Seven quantum particles joined as a network of 11 bonds: bounds from springs

Seven distinguishable particles of mass 1 move in the three-dimensional continuum at zero total momentum. They are bonded along 12, 15, 16, 25, 26, 35, 36, 45, 46, 56, 57, and H = Σpᵢ²/2mᵢ + Σ_bonds v(r), with ħ = 1. Bound the ground-state energy E for v = −1/√r and v = r.

Bounds are rounded outwards (lower ones down, upper ones up), and the constants in their formulas in the safe direction; error margins can move even an exact value by one in its last digit. Percentages come from the printed numbers.

If the kinetic energy is at least Σap², with each p conjugate to its bond, then E is at least the sum of the lowest levels e(a) of ap² + v. The naive split divides each particle's 1/2m equally among its bonds. Any springs kr²/2 on the bonds give a split that wastes nothing: if their ground state has ⟨r²⟩ = (3/2)D on a bond, then a = kD²/2 and p = Σₗ⟨rₗ·r⟩pₗ/⟨r²⟩ (optimized Hall–Post). In the tables D, a and e are rounded down in turn, and sums count each bond of a row. For k = 1 the normal modes' z = ω² solve (z − 1)(z − 2)²(z − 4)(z − 6)(z − 7) = 0, and are 1, 2, 2, 4, 6, 7, so Σω = ΣD ≈ 10.92.
bonds | naive a | D | a
12 | 1/6 + 1/6 = 1/3 | 0.99999 | 0.49999
15, 25 | 1/6 + 1/12 = 1/4 | 0.92148 | 0.42456
16, 26 | 1/6 + 1/10 = 4/15 | 0.93708 | 0.43905
35, 45 | 1/4 + 1/12 = 1/3 | 1.02503 | 0.52534
36, 46 | 1/4 + 1/10 = 7/20 | 1.04064 | 0.54146
56 | 1/12 + 1/10 = 11/60 | 0.80089 | 0.32071
57 | 1/12 + 1/2 = 7/12 | 1.27429 | 0.81190

For v = −1/√r, scaling gives e(a) ≥ −0.438042/a^(1/3). The best springs obey k ∝ 1/D^(5/4), solved by iteration (0.06 s) and rounded.
bond | naive e | e at k = 1 | tuned k | D | a | e
12 | −0.6318 | −0.5520 | 0.74 | 1.1304 | 0.4727 | −0.5624
15 (×2) | −0.6954 | −0.5829 | 0.83 | 1.0303 | 0.4405 | −0.5758
16 (×2) | −0.6806 | −0.5764 | 0.82 | 1.0423 | 0.4454 | −0.5736
35 (×2) | −0.6318 | −0.5429 | 0.66 | 1.2437 | 0.5104 | −0.5482
36 (×2) | −0.6216 | −0.5375 | 0.65 | 1.2571 | 0.5135 | −0.5471
56 | −0.7711 | −0.6400 | 1 | 0.8889 | 0.3950 | −0.5971
57 | −0.5243 | −0.4696 | 0.34 | 2.1113 | 0.7577 | −0.4805
Summing over bonds gives E ≥ −7.1860 (naive), −6.1410 (k = 1) and −6.1294 (tuned k). Parabolas α + 0.0602 kr²/2 that touch v lie above it, so envelope theory gives Σα + (3/2)Σω ≤ −8.4078 + 13.7088 × √0.0602, and E ≤ −5.0442. A Gaussian with variances sD has ⟨H⟩ ≤ 3.4272/s − 9.0961/s^(1/4), so E ≤ −5.9502 at s = 1.73. Write it as exp(−ρ²/4s). Any function of this hyperradius ρ sees at most −0.76160∇² − 18.404/√ρ in 18 dimensions, the operator that reproduces those terms, so E ≤ −5.9827.
Thus −6.1294 ≤ E ≤ −5.9827. Relative to the best upper bound, the three splits fall short by 20%, 2.6% and 2.5%, and the envelope misses by 16%. Tuning the springs closes 7% of the gap left at k = 1.

For v = r, scaling gives e(a) ≥ 2.3381 a^(1/3). The best springs obey k ∝ 1/√D, solved by iteration (0.06 s) and rounded.
bond | naive e | e at k = 1 | tuned k | D | a | e
12 | 1.621 | 1.85573 | 0.89 | 1.04972 | 0.49035 | 1.84373
15 (×2) | 1.472 | 1.75728 | 0.93 | 0.96144 | 0.42983 | 1.76452
16 (×2) | 1.504 | 1.77705 | 0.92 | 0.97760 | 0.43962 | 1.77782
35 (×2) | 1.621 | 1.88658 | 0.87 | 1.09300 | 0.51967 | 1.87977
36 (×2) | 1.647 | 1.90568 | 0.87 | 1.10789 | 0.53392 | 1.89680
56 | 1.328 | 1.60041 | 1 | 0.83185 | 0.34598 | 1.64139
57 | 1.953 | 2.18120 | 0.76 | 1.45041 | 0.79940 | 2.16995
Summing over bonds gives E ≥ 17.390 (naive), 20.29052 (k = 1) and 20.29289 (tuned k). Parabolas α + 0.863 kr²/2 that touch v lie above it, so envelope theory gives Σα + (3/2)Σω ≤ 7.162 + 15.428 × √0.863, and E ≤ 21.495. A Gaussian with variances sD has ⟨H⟩ ≤ 3.85691/s + 17.9933 √s, so E ≤ 20.352 at s = 0.569. Functions of its hyperradius see at most −0.857092∇² + 4.30035 ρ in 18 dimensions, so E ≤ 20.339.
Thus 20.29289 ≤ E ≤ 20.339. Relative to the best upper bound, the three splits fall short by 14%, 0.24% and 0.23%, and the envelope misses by 5.7%. Tuning the springs closes 5% of the gap left at k = 1.